The Ising ferromagnet in a field on the CdSO₄ net, from its Lee–Yang zeros

The infinite CdSO₄ net has sites A and B in each cell (r₁,r₂,r₃). The bonds are A–A(0,1,0), A–B, A–B(0,0,−1), B–B(1,0,0) and their translates, where a bare letter means cell 0. Relative to all spins up, each bond of unlike spins has weight u = e^(−2βJ) = 2/3, and each down spin z = e^(−2βh) = 1/2. Bound p = lim (ln Z)/N per site.

Bounds, including that on the zeros' angle, are rounded outwards (lower ones down, upper ones up). Gaps come from the printed numbers.

By Lee and Yang all zeros lie at z = e^(iθ), so p is the mean of g(x) = ½ ln(1/4 + (1/2)x) over x = 2 − 2cos θ in [0, 4], and g's derivatives alternate in sign. The cluster expansion p = Σ bₖzᵏ gives cₖ = ⟨cos kθ⟩ = −k bₖ, and then ⟨x⟩ = 2 − 2c₁, ⟨x²⟩ = 6 − 8c₁ + 2c₂, and so on.

A cell has two sites of coordination 4, four bonds, no triangles and no four-rings. Expanding the density of down spins on Weitz's tree of self-avoiding walks gives:
b₁ = u⁴, so c₁ = −16/81
b₂ = 2u⁶ − (5/2)u⁸, so c₂ ≈ −0.1561
b₃ = 6u⁸ − 16u¹⁰ + (31/3)u¹², so c₃ ≈ −0.1089
b₄ = 22u¹⁰ − 91u¹² + 122u¹⁴ − (213/4)u¹⁶, so c₄ ≈ −0.06794
b₅ = 91u¹² − 512u¹⁴ + 1054u¹⁶ − 944u¹⁸ + (1556/5)u²⁰, so c₅ ≈ −0.03504
b₆ = u¹² + 402u¹⁴ − 2892u¹⁶ + (24260/3)u¹⁸ − 11073u²⁰ + 7448u²² − (11837/6)u²⁴, so c₆ ≈ −0.01161
The next cₖ are about 0.00595, 0.0169, 0.0224, 0.0229, 0.0199.

For k = 0, 1, …, the moments mₖ = ⟨xᵏ⟩ begin 1, 194/81, 47686/6561, then about 24.2708, 84.9893, 306.015. The means of (4 − x)xᵏ begin 130/81, 15170/6561, 2551780/531441, then about 12.0938, 33.9427. These means, and the rules and series below, use the unrounded cₖ.

A Gauss, Radau or Lobatto rule replaces the spectrum by a few weighted nodes with the same moments up to order K, fixing none, one or both ends of x's range as nodes. The others are the roots of a polynomial that is orthogonal under the weight which vanishes at those ends. The rule integrates a Hermite interpolant of g, whose remainder has one sign, so rules with a node at 0 give lower bounds and the others upper bounds.
K = 1: Lobatto gives (65/162) g(0) + (97/162) g(4) ≈ −0.2781 + 0.2428, so p ≥ −0.036.
   Gauss gives g(194/81), so p ≤ 0.185.
K = 2: Radau gives 0.21075 g(0) + 0.78925 g(3.0346) ≈ −0.1461 + 0.2247, so p ≥ 0.078.
   Radau gives (338/539) g(1.441) + (201/539) g(4) ≈ −0.009 + 0.151, so p ≤ 0.142.
K = 3: Lobatto gives 0.1229 g(0) + 0.5789 g(2.077) + 0.2982 g(4) ≈ −0.085 + 0.073 + 0.121, so p ≥ 0.109.
   Gauss, from the roots of 439587x² − 1969596x + 1522342, gives 0.4380 g(0.9930) + 0.5620 g(3.488) ≈ −0.064 + 0.194, so p ≤ 0.130.
K = 4: Radau, from the roots of x² − 5.1185x + 5.3990, gives 0.07557 g(0) + 0.4486 g(1.487) + 0.4758 g(3.632) ≈ −0.0524 − 0.0015 + 0.1726, so p ≥ 0.1187.
   Radau, from the roots of x² − 3.5198x + 2.0790, gives 0.3251 g(0.7508) + 0.4456 g(2.769) + 0.2293 g(4) ≈ −0.0763 + 0.1095 + 0.0930, so p ≤ 0.1262.

Gaps are relative to the last row's midpoint, p ≈ 0.124, and K = 9 is skipped.
K | p ≥ | p ≤ | gap/p
5 | 0.1220 | 0.1249 | 2.3%
6 | 0.1233 | 0.1244 | 0.89%
7 | 0.12379 | 0.12421 | 0.34%
8 | 0.12397 | 0.12415 | 0.15%
10 | 0.124078 | 0.124106 | 0.023%
11 | 0.124090 | 0.124102 | 0.0097%
These rules and 11 exact moments took 3 s. Up to K = 1 the lower rules don't beat the trivial p ≥ 0. The cluster expansion begins 8/81 + 128/6561 + 7232/1594323 + 15232/14348907 ≈ 0.1239. Over a range of z, K = 8 gives:
z | p ≥ | p ≤
1/10 | 0.020571 | 0.020572
1/4 | 0.054900 | 0.054901
1/2 | 0.12397 | 0.12415
3/4 | 0.2108 | 0.2146
9/10 | 0.266 | 0.281

The magnetization is M = ⟨(3/4)/(1/4 + (1/2)x)⟩. That function's derivatives have the opposite signs, so the K = 11 rules swap sides and give 0.68650 ≤ M ≤ 0.68674. The lowest node of the upper rule for p, x = 0.309, proves that zeros come within 0.564 radians of z = 1.